Torsional levels of 2,3'-bifuran

Let φ be the O–C–C–C(also bonded to H and O) dihedral angle of 2,3'-bifuran (SMILES c1coc(-c2ccoc2)c1). In cm⁻¹, on 2π-periodic functions,

H = −F d²/dφ² + V, F = 0.621, V = 533 − 8 cos φ − 504 cos 2φ − 84 cos 3φ + 63 cos 4φ.

V was fitted to MP2/def2-TZVP energies along a relaxed scan (rms error 8 cm⁻¹), and F to the inverse reduced moment of inertia; the rounded numbers define H. Let E₀ < E₁ < … be the levels whose states are even in φ. Bound the ground level E₀ and the spacings above it, and find what they prove about the shape of 2,3'-bifuran. All claims are about this model, not about experiment.

Bounds, including derived ones, the tabulated min U and any figure marked "at least", are rounded outwards (lower ones down, upper ones up). Percentages come from the printed numbers.

Between 0° and 180°, V peaks at 85° (1109.7). The well at 0° has V = 0.0000 and V″ = 1772.000, so its harmonic quantum is √(2·0.621·1772.000) = 46.9129 and its harmonic ground level 23.4565. The well at 180° has V = 184.0000 and V″ = 244.0000, so its harmonic quantum is √(2·0.621·244.0000) = 17.4083 and its harmonic ground level 192.7042.

For any S(φ), Barta's inequality with exp S gives E₀ ≥ min U, where U = V − 0.621(S″ + S′²). A cosine series S makes U a polynomial in cos φ, whose minimum is checked by Sturm's theorem.

S = 34.8 cos φ gives U ≈ 156.97 + 13.61 cos φ − 127.97 cos 2φ − 84.00 cos 3φ + 63.00 cos 4φ, with the minima 21.61 at 0° and 22.47 at 138°.

S = 35.99 cos φ + 0.43 cos 2φ gives a U with the minima 23.348 at 7° and 23.692 at 137°.

S = 35.968808 cos φ + 2.8636755 cos 2φ − 1.06885353 cos 3φ gives a U with the minima 23.476170 at 5°, 23.476170 at 15° and 173 at 164°.

cosines in S | best min U found | distance to the upper bound 23.476189, relative to the zero-point energy 23.5 | time
1 | 21.6 | 8.0% | 80 ms
2 | 23.34 | 0.58% | 100 ms
3 | 23.476169 | 8.5×10⁻⁵% | 200 ms

Excited levels need another argument. Keep cos mφ for m ≤ M. Within the omitted waves H ≥ 0.621m², and only the first 4 of them couple back, so a finite matrix bounds every level from below. That floor passes E₂ only from m ≈ √(194.3/0.621) = 17.7. The upper ends are Ritz values, and the results after this table use M = 36. Rows that would repeat the one above are left out.

M | E₀ | E₂ | time
6 | [−111, 46] | [49, 320] | 6 ms
12 | [−38, 25] | [28, 195] | 10 ms
18 | [23.422, 23.486] | [125, 195] | 20 ms
24 | [23.476170, 23.476199] | [194.259996, 194.259997] | 20 ms
30 | [23.476188, 23.476189] | [194.259996, 194.259997] | 30 ms

In this table Barta's bound with 3 cosines is passed at M = 24. The lowest harmonic level, 23.4565, is too low by at least 0.019.

With E₁ in [117.4508, 117.4509], the spacing E₁ − E₀ is 93.974 to 93.975. The same truncation works in the other sector, where the bounds are subtracted before rounding. Among sin mφ, the lowest level is 46.976 to 46.977 above E₀. E₀ is about 1086.2 below the lowest peak, at 85°.

Which levels belong to the well at 180°? A Ritz vector's residual, over the certified distance to the neighbouring levels, bounds the error in any probability (Davis–Kahan), here by 4×10⁻⁶. The weights from 85° to 180°, with its symmetric images, are:

level | energy | weight
E₀ | [23.476188, 23.476189] | ≤ 0.001
E₁ | [117.4508, 117.4509] | ≤ 0.001
E₂ | [194.259996, 194.259997] | ≥ 0.999

So E₂ is the first of these levels to lie mostly in that range, and it is below the well's rim, 1109.7. That conformer of 2,3'-bifuran is 170.78 to 170.79 cm⁻¹ above the ground level. Against the well at 0°, the minima alone would say 184.00, and the harmonic levels 169.25.

Gaps and ratios use the printed bounds unless stated. Intermediate decimals and uncertified values are each rounded from full precision, but the harmonic levels and the differences between wells use the printed ones.